Sums of squares for the gap of a 4-state chain with a matrix-product ground state

On an infinite chain with the states |0⟩, |1⟩, |2⟩, |3⟩, Ω has amplitudes ⋯A(s₁)A(s₂)⋯, where
A(0) = [[2,3], [2,1]]
A(1) = [[2,0], [1,1]]
A(2) = [[2,1], [0,1]]
A(3) = [[2,2], [−2,3]]
In H = Σhᵢ, each h projects 2 adjacent sites on the kernel of their density matrix in Ω. Bound the bulk gap Δ.

All bounds are rounded outwards (lower ones down, upper ones up). The percentage width comes from the printed bounds, as does the percentage after “at least”, which is rounded down.

The entries of A(s₁)A(s₂) give the 2-site states that occur in Ω:
(1,1): 10|00⟩ + 7|01⟩ + 4|02⟩ − 2|03⟩ + 4|10⟩ + 4|11⟩ + 4|12⟩ + 4|13⟩ + 6|20⟩ + 5|21⟩ + 4|22⟩ + 2|23⟩ + 8|30⟩ + 6|31⟩ + 4|32⟩
(1,2): 9|00⟩ + 3|01⟩ + 5|02⟩ + 13|03⟩ + 6|10⟩ + 2|12⟩ + 4|13⟩ + 7|20⟩ + |21⟩ + 3|22⟩ + 7|23⟩ + 8|30⟩ + 2|31⟩ + 4|32⟩ + 10|33⟩
(2,1): 6|00⟩ + 5|01⟩ + 4|02⟩ + 2|03⟩ + 4|10⟩ + 3|11⟩ + 2|12⟩ + 2|20⟩ + |21⟩ − 2|23⟩ + 2|30⟩ − |31⟩ − 4|32⟩ − 10|33⟩
(2,2): 7|00⟩ + |01⟩ + 3|02⟩ + 7|03⟩ + 4|10⟩ + |11⟩ + 2|12⟩ + 5|13⟩ + |20⟩ + |21⟩ + |22⟩ + 3|23⟩ − 3|30⟩ + 3|31⟩ + |32⟩ + 5|33⟩
They span 4 of 16 dimensions. Products of length 1 span all 2×2 matrices and 2 sites have exactly 4 zero-energy states. So on any longer stretch those differ only by their end indices, and Ω is the infinite chain's only one. The range of h is the orthogonal complement, spanned by these vectors:
|00⟩ − |01⟩ − |10⟩ − |21⟩ + |23⟩ + |32⟩ − |33⟩
|00⟩ − |01⟩ + |12⟩ − |13⟩ − |21⟩ − |23⟩ + |32⟩
|01⟩ + |02⟩ − |10⟩ − |11⟩ − |21⟩ − |22⟩ + |31⟩
|01⟩ − |02⟩ + |11⟩ + |13⟩ − |21⟩ − |22⟩ − |31⟩ + |32⟩
|00⟩ − |02⟩ − |10⟩ − |11⟩ + 2|12⟩ − |31⟩
|00⟩ − 2|02⟩ + |20⟩ − 2|22⟩
|00⟩ − |10⟩ + |11⟩ + |12⟩ − |13⟩ − |20⟩ − |22⟩ + |23⟩ − |31⟩ + |32⟩
|00⟩ − |10⟩ − |12⟩ + |13⟩ − |20⟩ − 2|22⟩ + |30⟩
|01⟩ − |02⟩ + |10⟩ − |12⟩ − |20⟩ − |21⟩ + 2|22⟩
|03⟩ − 2|10⟩ + |11⟩ + |20⟩ − |22⟩ − |23⟩ + |31⟩
|02⟩ + |03⟩ − |10⟩ − |13⟩ − |20⟩ + 2|21⟩ − |23⟩ + |32⟩
|03⟩ − |13⟩ − 2|20⟩ − |23⟩ + |30⟩ + 2|31⟩

The transfer map E(X) = ΣA(s)XA(s)ᵀ is [[16,12,12,14], [2,12,2,10], [2,2,12,10], [9,−3,−3,12]] on X₁₁,X₁₂,X₂₁,X₂₂. From (x − 10)(x − 30)(x² − 12x + 110) = 0 its top eigenvalue is λ = 30, with left eigenvector L = [[6,3], [3,8]] and right R = [[58,21], [21,22]]. The next in modulus is 10.49e^(±0.31πi), so the correlation length is 0.952.

One site has density matrix [[9592,5439,4646,3892], [5439,3316,2717,2078], [4646,2717,2588,2616], [3892,2078,2616,4004]]/19500. A single mode Σₓe^(ikx)(Oₓ − ⟨O⟩)Ω is orthogonal to Ω, so Δ is at most its energy f/S, where f and S are the Fourier sums over all x of ⟨O₀†HOₓ⟩ and of the connected Cₓ = ⟨O₀†Oₓ⟩. Cₓ and S come from unrounded values. The 9 best distinct bounds from the |s⟩⟨t|, with k the best multiple of π/2 or π/3 for each O:
O | ⟨O⟩ | C₀, C₁, C₂ | f | k | S | Δ ≤
|0⟩⟨0| | 0.492 | 0.250, 0.0186, 0.0116 | 0.368 + 0.0279 cos k | 0 | 0.313 | 1.27
|0⟩⟨1| | 0.279 | 0.0923, 0.00279, 0.00735 | 0.1218 − 0.003677 cos k | 0 | 0.1174 | 1.01
|0⟩⟨2| | 0.238 | 0.0760, 0.00693, 0.000993 | 0.102 + 0.00187 cos k | 0 | 0.0901 | 1.16
|0⟩⟨3| | 0.200 | 0.165, 0.00891, 0.000677 | 0.161 − 0.000243 cos k | 0 | 0.197 | 0.817
|1⟩⟨3| | 0.107 | 0.194, 0.0201, 0.00572 | 0.310 − 0.00437 cos k | 0 | 0.253 | 1.21
|3⟩⟨0| | 0.200 | 0.452, 0.00891, 0.000677 | 0.2553 + 0.005277 cos k | 0 | 0.4833 | 0.540
|3⟩⟨1| | 0.107 | 0.159, 0.0201, 0.00572 | 0.0803 + 0.000881 cos k | 0 | 0.218 | 0.373
|3⟩⟨2| | 0.134 | 0.115, −0.000924, 0.00250 | 0.08407 + 0.005887 cos k | π | 0.1191 | 0.657
|3⟩⟨3| | 77/375 | 0.163, 0.0283, 0.0218 | 0.1400 + 0.03484 cos k | 0 | 0.2705 | 0.647
Optimizing a plane wave of one tensor B that replaces the A's on 1, 2, 3, 4 sites (12, 48, 192, 768 parameters, 3 s) gives Δ ≤ 0.0497, 0.0478, 0.0476, 0.0475 at k = 0.

Lower bounds. Let εₘ be the least nonzero level of m consecutive terms with open ends. Terms more than 1 apart commute, so their products are ≥ 0, and ‖h‖ ≤ 1. Squaring the block and adding its translates, as Knabe did, then gives Δ ≥ (mεₘ − 1)/(m − 1), which no length below makes positive. More flexibly, a semidefinite program makes Σᵢⱼhᵢhⱼ/(m − |i − j|) − γΣhᵢ/m + Y⊗1 − 1⊗Y ≥ 0 on the block, where Y acts on the excited states of m − 1 terms, within each class of strings that they connect. Over all translates Y cancels and only distant products are missing, so H² ≥ γH and Δ ≥ γ.
m | largest matrix | εₘ ≥ | unknowns in Y | γ | seconds
2 | 64 | 0.0840 | 78 | fails (≈ −0.15) | 0.03
3 | 256 | 0.0714 | 1830 | 0.0408 | 4

What mattered at m = 3. Each version of that inequality is limited by a worst block state (uncertified), whose products at distance 0, 1, … add up to about the best γ, in units of its energy. With Y = 0 it has 20, 50, 30% of its energy on successive terms, whereas Y forces equal shares.
version | products by distance | γ
Y = 0 | 1.000, −1.396, 0.011 | none
no products beyond distance 1 | 1.000, −1.089 | none
full | 1.0000, −0.9760, 0.0169 | 0.0408

So 0.0408 ≤ Δ ≤ 0.0475, a width of 14% of the upper bound. The level ε₃ exceeds Δ by at least 50%. A ring of 7 sites has gap 0.0474 (uncertified).